Seven quantum particles joined as a network of 10 bonds: bounds from springs

Seven distinguishable particles of mass 1 move in the two-dimensional continuum at zero total momentum. They are bonded along 12, 13, 16, 17, 23, 24, 25, 26, 45, 56, and H = Σpᵢ²/2mᵢ + Σ_bonds v(r), with ħ = 1. Bound the ground-state energy E for v = −1/r and v = r⁶.

Bounds are rounded outwards (lower ones down, upper ones up), and the constants in their formulas in the safe direction. Percentages come from the printed numbers.

If the kinetic energy is at least Σap², with each p conjugate to its bond, then E is at least the sum of the lowest levels e(a) of ap² + v. The naive split divides each particle's 1/2m equally among its bonds. Any springs kr²/2 on the bonds give a split that wastes nothing: if their ground state has ⟨r²⟩ = D on a bond, then a = kD²/2 and p = Σₗ⟨rₗ·r⟩pₗ/⟨r²⟩ (optimized Hall–Post). In the tables D, a and e are rounded down in turn, and sums count each bond of a row. For k = 1 the normal modes' z = ω² solve z⁶ − 20z⁵ + 156z⁴ − 600z³ + 1183z² − 1116z + 385 = 0, and are 0.797, 1.61, 2.43, 3.96, 5.12, 6.08, so Σω = ΣD ≈ 10.44.
bonds | naive a | D | a
12 | 1/8 + 1/10 = 9/40 | 0.91611 | 0.41962
13 | 1/8 + 1/4 = 3/8 | 1.07552 | 0.57837
16 | 1/8 + 1/6 = 7/24 | 1.01376 | 0.51385
17 | 1/8 + 1/2 = 5/8 | 1.30361 | 0.84969
23 | 1/10 + 1/4 = 7/20 | 1.05744 | 0.55908
24 | 1/10 + 1/4 = 7/20 | 1.05619 | 0.55776
25 | 1/10 + 1/6 = 4/15 | 0.94331 | 0.44491
26 | 1/10 + 1/6 = 4/15 | 0.93518 | 0.43728
45 | 1/4 + 1/6 = 5/12 | 1.09944 | 0.60438
56 | 1/6 + 1/6 = 1/3 | 1.03943 | 0.54020

For v = −1/r, scaling gives e(a) = −1/a. The best springs obey k ∝ 1/D^(3/2), solved by iteration (0.07 s) and rounded.
bond | naive e | e at k = 1 | tuned k | D | a | e
12 | −4.445 | −2.384 | 0.98 | 0.9946 | 0.4847 | −2.064
13 | −2.667 | −1.729 | 0.67 | 1.2833 | 0.5516 | −1.813
16 | −3.429 | −1.947 | 0.83 | 1.1102 | 0.5115 | −1.956
17 | −1.600 | −1.177 | 0.24 | 2.5337 | 0.7703 | −1.299
23 | −2.858 | −1.789 | 0.71 | 1.2317 | 0.5385 | −1.858
24 | −2.858 | −1.793 | 0.7 | 1.2441 | 0.5417 | −1.847
25 | −3.750 | −2.248 | 0.94 | 1.0226 | 0.4914 | −2.036
26 | −3.750 | −2.287 | 1 | 0.9813 | 0.4814 | −2.078
45 | −2.400 | −1.655 | 0.64 | 1.3191 | 0.5568 | −1.796
56 | −3.000 | −1.852 | 0.8 | 1.1370 | 0.5171 | −1.934
Summing over bonds gives E ≥ −30.757 (naive), −18.861 (k = 1) and −18.681 (tuned k). Parabolas α + 1.12 kr²/2 that touch v lie above it, so envelope theory gives Σα + Σω ≤ −13.987 + 8.807 × √1.12, and E ≤ −4.666. A Gaussian with variances sD has ⟨H⟩ ≤ 2.2016/s − 11.363/√s, so E ≤ −14.661 at s = 0.15. Write it as exp(−ρ²/4s). Any function of this hyperradius ρ sees at most −0.73387∇² − 36.841/ρ in 12 dimensions, the operator that reproduces those terms, so E ≤ −15.284.
Thus −18.681 ≤ E ≤ −15.284. Relative to the best upper bound, the three splits fall short by 101%, 23% and 22%, and the envelope misses by 69%. Tuning the springs closes 5% of the gap left at k = 1.

For v = r⁶, scaling gives e(a) ≥ 2.60938 a^(3/4). The best springs obey k ∝ D², solved by iteration (0.07 s) and rounded.
bond | naive e | e at k = 1 | tuned k | D | a | e
12 | 0.852 | 1.3604 | 0.66 | 1.06972 | 0.37761 | 1.2569
13 | 1.250 | 1.7305 | 0.83 | 1.19616 | 0.59378 | 1.7650
16 | 1.035 | 1.5836 | 0.78 | 1.16042 | 0.52516 | 1.6097
17 | 1.834 | 2.3093 | 1 | 1.31697 | 0.86720 | 2.3449
23 | 1.187 | 1.6871 | 0.81 | 1.18890 | 0.57246 | 1.7173
24 | 1.187 | 1.6841 | 0.81 | 1.18276 | 0.56656 | 1.7040
25 | 0.968 | 1.4214 | 0.69 | 1.09353 | 0.41255 | 1.3432
26 | 0.968 | 1.4031 | 0.69 | 1.09419 | 0.41305 | 1.3444
45 | 1.353 | 1.7886 | 0.85 | 1.21462 | 0.62700 | 1.8386
56 | 1.144 | 1.6441 | 0.81 | 1.18011 | 0.56402 | 1.6982
Summing over bonds gives E ≥ 11.778 (naive), 16.6122 (k = 1) and 16.6222 (tuned k). Parabolas α + 3.22 kr²/2 that touch v lie below it, so envelope theory gives Σα + Σω ≥ −5.582 + 9.339 × √3.22, and E ≥ 11.176. A Gaussian with variances sD has ⟨H⟩ ≤ 2.3350/s + 776.20 s³, so E ≤ 17.496 at s = 0.178. Functions of its hyperradius see at most −0.77834∇² + 0.28877 ρ⁶ in 12 dimensions, so E ≤ 17.201.
Thus 16.6222 ≤ E ≤ 17.201. Relative to the best upper bound, the three splits fall short by 32%, 3.4% and 3.4%, and the envelope misses by 35%. Tuning the springs closes 2% of the gap left at k = 1.